Sum-rule bounds on the Van Vleck susceptibility of SeH⁻

SeH⁻ has a bond of 1.48 Å, with z pointing from Se to H. Ĥ is the Coulomb Hamiltonian of 8 electrons (28 more are frozen) in 8 orbitals: 7σ² 8σ² 4π⁴ of Hartree–Fock (RHF) in aug-cc-pVDZ, and the 4 virtual combinations spanning their coupled response to a magnetic field along x. Its rounded integrals define a finite-basis problem, not the continuum one. Energies are in Eh, with totals counted from E(RHF) = −2400.427 Eh. The Fock levels are 7σ −0.617 (84% on Se), 8σ −0.246 (63% on Se), 4π −0.090 (100% on Se), v₁ 0.357, v₂ 0.481, v₃ 0.551 and v₄ 1.426. Percentages are uncertified weights of orbitals on atoms and, below, of vectors in excitations i → a of the RHF determinant (only the largest are listed).

ψ is the lowest of 480 ¹A₁ states (in C₂v). An excited state n, at ω above it, has strength s = |⟨n|L_x|ψ⟩|², with the electrons' angular momentum taken about the centre of nuclear charge. Bound ξ_xx = ½Σs/ω in atomic units, from the sums m_k = Σsωᵏ, which are expectation values in ψ, and a sharp floor under ω. Bounds are rounded outwards. Widths are taken from the printed bounds; other table entries, intermediate steps and diagnostics use unrounded values.

L_x takes ψ into 444 excited ¹B₂ states, as 39% 8σ → v₄, 30% 8σ → v₂ and 12% 7σ → v₄. The lowest (97% 4π → v₁) has ω ≥ Δ = 0.205. Both ψ and Δ come from an untimed diagonalization, and are then verified. The sums are m₀ = 1.80018, m₁ = 1.67805, m₂ = 2.02532 and m₃ = 2.75170. Putting every ω at Δ gives Unsöld's ξ_xx ≤ ½m₀/Δ = 0.90009/0.205 ≈ 4.40. The mean is a₁ = m₁/m₀ = 0.93216, so by convexity ξ_xx ≥ 0.90009/0.93216 ≈ 0.965. With the variance b₁² = m₂/m₀ − a₁² ≈ 0.25614, the worst case is a 2×2 matrix with elements a₁, b₁ and a* that has one level at Δ. That needs a* = 0.205 + 0.25614/(0.93216 − 0.205) ≈ 0.5572, so ξ_xx ≤ 0.90009/(0.93216 − 0.25614/0.5572) ≈ 1.91. From m₃ the true element is a₂ ≈ 0.9412, and 0.90009/(0.93216 − 0.25614/0.9412) ≈ 1.36 is a lower bound again. In general the sums through m_2k fix k Lanczos steps, and ξ_xx = ½m₀/(a₁ − b₁²/(a₂ − b₂²/…)). As the derivatives of 1/ω alternate in sign, this is too low when cut off after a_k (Gauss), and too high when closed by the a* that puts a pole at Δ (Radau):
k | a_k | b_k | a* | ξ_xx ≥ | ≤ | width/middle
1 | 0.9322 | 0.5061 | 0.5572 | 0.965 | 1.905 | 66%
2 | 0.9412 | 0.4170 | 0.6579 | 1.36 | 1.63 | 18%
3 | 1.510 | 0.8995 | 1.155 | 1.44 | 1.56 | 8.0%
4 | 1.800 | 0.9748 | 1.678 | 1.493 | 1.540 | 3.1%
5 | 2.262 | 0.9801 | 1.849 | 1.520 | 1.536 | 1.0%
6 | 2.487 | 1.017 | 1.824 | 1.5304 | 1.5350 | 0.30%
7 | 2.596 | 1.140 | 1.889 | 1.5332 | 1.5347 | 0.098%
8 | 2.882 | 1.272 | 1.836 | 1.53403 | 1.53455 | 0.034%
9 | 3.421 | 1.309 | 1.285 | 1.53424 | 1.53446 | 0.014%

The 9 steps take 2 ms. At k = 2, Gauss puts the rounded strengths 0.908 at 0.431 and 0.892 at 1.443, and Radau 0.374 at 0.205, 0.787 at 0.776 and 0.639 at 1.550. The uncertified spectrum's main lines are 0.244 at 0.206 (97% 4π → v₁), 0.0808 at 0.419 (86% 4π → v₃) and 0.449 at 0.507 (86% 8σ → v₂). Radau's pole at Δ gives 56% of its bound, and the real level 39% of ξ_xx. The upper side has 35% of the unrounded slack.

For comparison, coupled Hartree–Fock with all electrons and all of aug-cc-pVDZ gives ξ_xx = 1.67 (uncertified). Adding the diamagnetic term −¼⟨Σ(y² + z²)⟩ = −11.48657 of all electrons to the last row puts the magnetizability along x, in this space and about this origin, in [−9.953, −9.952].

Changing Se–H from 1.48 Å, with new orbitals:
Se–H | Δ | m₀ | a₁ | b₁ | ξ_xx at k = 1 | at k = 9
1.30 Å | 0.228 | 1.484 | 1.030 | 0.542 | [0.720, 1.385] | [1.14626, 1.14636]
1.70 Å | 0.149 | 2.308 | 0.7870 | 0.446 | [1.46, 3.25] | [2.45950, 2.45991]
2.00 Å | 0.092 | 3.174 | 0.5991 | 0.329 | [2.64, 6.49] | [4.9222, 4.9264]
2.40 Å | 0.054 | 4.428 | 0.4514 | 0.189 | [4.90, 10.90] | [10.4970, 10.5068]

So ξ_xx rises at each step from 1.30 Å to 2.40 Å.